Ground-state phase diagram of the Ising model on the stuffed kagome lattice

The infinite stuffed kagome lattice consists of the integer points (x, y), of type A where x and y are both even and B elsewhere, with metric R² = x² + xy + y². Each site has a spin σ = ±1, and H = Σ J σᵢσⱼ, counting each pair once, with couplings labelled by symmetry class.

class | R² | example | pairs per site
1 | 1 | (0,0) to (1,0), A–B | 3/2
1′ | 1 | (1,0) to (0,1), B–B | 3/2
2 | 3 | (0,0) to (1,1), A–B | 3/2
3 | 4 | (0,1) to (2,1), B–B, ends share no class-1 neighbours | 3/2

Bound the ground-state energy per site, E₀, for all real J₁, J₁′, J₂ and J₃.

With spatial averages C = ⟨σᵢσⱼ⟩, the energy per site is E = (3/2)J₁C₁ + (3/2)J₁′C₁′ + (3/2)J₂C₂ + (3/2)J₃C₃. An inequality that holds in every state of a small cluster can be averaged over all the cluster's symmetry images. That makes it a linear constraint on these moments in any configuration, periodic or not. Below, a, b, c, … are the values on a cluster's sites, in order, and brackets give the classes of their pairs.

On the equilateral triangle a (0,0), b (1,0), c (0,1) [ab, ac in class 1; bc in 1′], ⟨(b+c−a)²⟩ = 3 − 4C₁ + 2C₁′ ≥ 1, as the sum is odd, so L₁ = 1 − 2C₁ + C₁′ ≥ 0.
On the triangle a (0,0), b (1,0), c (1,1) [ab in 1; bc in 1′; ac in 2], (a−b+c)² ≥ 1 gives L₂ = 1 − C₁ − C₁′ + C₂ ≥ 0.
On (0,0), (−2,1), (0,1) [ac in 1; ab in 2; bc in 3], (b+c−a)² ≥ 1 gives L₃ = 1 − C₁ − C₂ + C₃ ≥ 0.
On the sites of L₃, (a+b−c)² ≥ 1 gives L₄ = 1 − C₁ + C₂ − C₃ ≥ 0.
On the sites of L₂, (b+c−a)² ≥ 1 gives L₅ = 1 − C₁ + C₁′ − C₂ ≥ 0.
On (0,1), (1,1), (2,1) [ab, bc in 1′; ac in 3], (a−b+c)² ≥ 1 gives L₆ = 1 − 2C₁′ + C₃ ≥ 0.
On the sites of L₆, (a+b+c)² ≥ 1 gives L₇ = 1 + 2C₁′ + C₃ ≥ 0.
On (1,0), (0,1), (1,1) [all pairs in class 1′], (a+b+c)² ≥ 1 gives L₈ = 1 + 3C₁′ ≥ 0.
On the sites of L₂, (a+b−c)² ≥ 1 gives L₉ = 1 + C₁ − C₁′ − C₂ ≥ 0.
On the sites of L₃, (a−b+c)² ≥ 1 gives L₁₀ = 1 + C₁ − C₂ − C₃ ≥ 0.
On the sites of L₃, (a+b+c)² ≥ 1 gives L₁₁ = 1 + C₁ + C₂ + C₃ ≥ 0.
On the sites of L₂, (a+b+c)² ≥ 1 gives L₁₂ = 1 + C₁ + C₁′ + C₂ ≥ 0.
On the sites of L₁, (a+b+c)² ≥ 1 gives L₁₃ = 1 + 2C₁ + C₁′ ≥ 0.

These enclose a polytope with 10 vertices. As E is linear, its least value at a vertex bounds E₀ from below.

vertex | k with Lₖ = 0 | C₁ | C₁′ | C₂ | C₃ | E
I | 1, 2, 3, 4, 5, 6, 9, 10 | 1 | 1 | 1 | 1 | (3J₁ + 3J₁′ + 3J₂ + 3J₃)/2
II | 1, 4, 5, 8, 10 | 1/3 | −1/3 | 1/3 | 1 | (J₁ − J₁′ + J₂ + 3J₃)/2
III | 4, 8, 10, 12, 13 | −1/3 | −1/3 | −1/3 | 1 | (3J₃ − J₁ − J₁′ − J₂)/2
IV | 2, 4, 6, 9, 10, 11, 12, 13 | −1 | 1 | −1 | 1 | (3J₁′ + 3J₃ − 3J₁ − 3J₂)/2
V | 1, 3, 5, 7, 8 | 1/3 | −1/3 | 1/3 | −1/3 | (J₁ − J₁′ + J₂ − J₃)/2
VI | 1, 2, 4, 7, 8, 11, 12 | 1/3 | −1/3 | −1 | −1/3 | (J₁ − J₁′ − 3J₂ − J₃)/2
VII | 3, 5, 7, 8, 9, 10, 13 | −1/3 | −1/3 | 1 | −1/3 | (3J₂ − J₁ − J₁′ − J₃)/2
VIII | 7, 8, 11, 12, 13 | −1/3 | −1/3 | −1/3 | −1/3 | (−J₁ − J₁′ − J₂ − J₃)/2
IX | 1, 2, 3, 6, 7, 11 | 1/2 | 0 | −1/2 | −1 | (3J₁ − 3J₂ − 6J₃)/4
X | 3, 6, 7, 9, 11, 13 | −1/2 | 0 | 1/2 | −1 | (3J₂ − 3J₁ − 6J₃)/4

Periodic structures realize these:
I: σ = +1 everywhere.
II: σ = +1 only at (0,1), with periods (2,0), (0,2) (4-site cell).
III: σ = −1 only where x ≡ 1 mod 2 (4-site cell).
IV: σ = −1 on type A and σ = +1 on type B.
V: σ = −1 only at (0,1), (3,1), (1,2), with periods (2,2), (−2,4) (12-site √3×√3 cell).
VI: σ = +1 only at (0,0), (0,1), (3,1), (0,2), (1,2), with periods (2,2), (−2,4) (12-site √3×√3 cell).
VII: σ = −1 only where x − y ≡ 0 mod 3 (12-site √3×√3 cell).
VIII: σ = −1 only at (0,0), (2,0), (0,1), (3,1), (0,2), (1,2), with periods (2,2), (−2,4) (12-site √3×√3 cell).
IX: σ = +1 only at (0,0), (1,0), (3,0), (0,1), (3,1), (0,3), (1,3), with periods (4,0), (0,4) (16-site 2×2 cell).
X: σ = −1 only at (0,0), (1,1), (2,1), (1,2), (3,2), (2,3), (3,3), with periods (4,0), (0,4) (16-site 2×2 cell).

As all 10 are realized, the bound is always exact. A realized vertex is a ground state wherever no adjacent vertex (in brackets) is lower, for example:
VIII: J₃ ≥ 0 (III), 2J₁′ + 2J₃ ≥ J₁ + J₂ (IV), J₁ ≥ J₂ (VI), J₂ ≥ 0 (VII), 2J₁′ + 5J₂ ≥ J₁ + 4J₃ (X).
IX: J₁ + 2J₁′ + 3J₂ + 4J₃ ≥ 0 (I), 2J₁′ + 4J₃ ≥ 3J₁ + J₂ (IV), 5J₂ + 4J₃ ≥ J₁ + 2J₁′ (V), 4J₃ ≥ J₁ + 2J₁′ + 3J₂ (VI), J₂ ≥ J₁ (X).
X: 3J₁ + 2J₁′ + J₂ + 4J₃ ≥ 0 (I), 2J₁′ + 4J₃ ≥ J₁ + 3J₂ (IV), J₁ + 3J₂ + 4J₃ ≥ 2J₁′ (VII), J₁ + 4J₃ ≥ 2J₁′ + 5J₂ (VIII), J₁ ≥ J₂ (IX).

The last table starts from the box in which each moment has its own range, and admits the Lₖ by cluster size. It counts the region's vertices and those that a structure realizes. The searches whose results were kept took 0.5 s.

inequalities | vertices | realized | relative volume
none | 16 | 2 | 11.9
up to 3 sites | 10 | 10 | 1.00